Young-diagram inequalities for an SU(3) strip with three sites, one square and one pendant site per cell

For each n ∈ ℤ, the sites aₙ, bₙ and cₙ have three states (colours), P swaps two sites, and

H = Σₙ [P(aₙ, bₙ) + P(aₙ, cₙ) + P(cₙ, aₙ₊₂) + P(aₙ, aₙ₊₁)].

Bound the ground-state energy per cell, e, in exact rationals.

Bounds and percentage ranges are rounded outwards (lower ends down, upper ends up), but values after ≈ are rounded to the nearest. The gap and percentages come from the printed bounds.

Averaged over n, let x = ⟨P(aₙ, bₙ)⟩, y = ⟨P(aₙ, cₙ) + P(cₙ, aₙ₊₂)⟩/2 and z = ⟨P(aₙ, aₙ₊₁)⟩, so that e = x + 2y + z. A block here is two groups of sites, with one coupling inside each and one between them. The sum P(A) of all swaps in a group equals Σ(column − row) over the boxes of its Young diagram, which has at most three rows and is written by row lengths. The swaps across are P(A; B) = P(A ∪ B) − P(A) − P(B), and α⊗β → γ gives the diagrams of A, B and A ∪ B. A block's lowest level, averaged over its images under the lattice's symmetries, is a linear inequality on the means, and a linear program combines these.

Single bonds give x ≥ −1, y ≥ −1 and z ≥ −1, so e ≥ −1 − 2 − 1 = −4. Such blocks of three gain nothing in x, y and z alone.

Blocks of four sites:
- P(c₁, b₃, c₃; a₃) is least for [21]⊗[1] → [211], at −2 − 0 = −2, so x + 2y ≥ −2 (the last optimum had −3).
- P(a₁, a₃; c₁, a₂) is least for [11]⊗[2] → [211], at −2 + 1 − 1 = −2, tied with [2]⊗[11] → [211] and [2]⊗[2] → [22], so y + z ≥ −1 (was −2).
Then e = (1/2)x + (1/2)(x + 2y) + (y + z) ≥ −1/2 − 1 − 1 = −5/2 = −2.5. An optimal point is x = −1, y = −1/2, z = −1/2.

Blocks of five sites:
- P(c₁, a₂, b₃, c₃; a₃) is least for [22]⊗[1] → [221], at −2 − 0 = −2, tied with [31]⊗[1] → [311], so x + 2y + z ≥ −2 (was −5/2).
Then e = (x + 2y + z) ≥ −2. An optimal point is x = −1, y = −1/3, z = −1/3. Such blocks of six gain nothing in x, y and z alone.

All two-group blocks of up to six among nine consecutive sites (ordered a₁, b₁, c₁, a₂, …), with 18 unknowns, stay at −2.

From above, take products of antisymmetrized blocks. A swap is −1 inside one, and between blocks its mean is the chance of equal colours. Periods of 1, 2, 3 and 4 cells were searched.
- Single sites, repeated every two cells: give colour 1 to a₁, b₂, c₂ and colour 2 to b₁, c₁, a₂. Then x = 0, y = 0 and z = 0, so e ≤ 0.
- Pairs, repeated every two cells: antisymmetrize a₁b₁ in colours {1, 2} and a₂b₂ in colours {1, 3}; give colour 2 to c₂ and colour 3 to c₁. Then x = −1, y = 0 and z = 1/4, so e ≤ −3/4 = −0.75.
- Up to three sites, repeated every cell: antisymmetrize a₁b₁c₁ in a singlet. Then x = −1, y = (−1 + 1/3)/2 = −1/3 and z = 1/3, so e ≤ −4/3 ≈ −1.3333.

Numerically, weighted clusters of 9 sites certify e ≥ −1.865 (0.6 s for the best cluster tried), and a matrix-product state of bond dimension 32 certifies e ≤ −1.712 (4 s). The gap between the rational bounds −2 and −4/3 is 0.667, about 22% of the best upper bound's depth below the infinite-temperature energy of 4/3. By the numerical bounds, the rational lower bound's own error is 20 to 44% of that gap.

The matrix-product state has x = −0.861, y = −0.430 and z = 0.009 (uncertified).

With coupling J on the z bonds, e = x + 2y + Jz. Other blocks then matter too:
- P(c₁, a₂, b₃, c₃, a₄; a₃) is least for [32]⊗[1] → [321], at 0 − 2 = −2, tied with [41]⊗[1] → [411], so x + 2y + 2z ≥ −2.
- P(a₁, b₂, a₃; a₂) is least for [21]⊗[1] → [211], at −2 − 0 = −2, so x + 2z ≥ −2.

J | optimal x, y, z | e ≥
0 to 2 | −1, −1/2, 0 | −2
2 to 4 | 0, 0, −1 | −J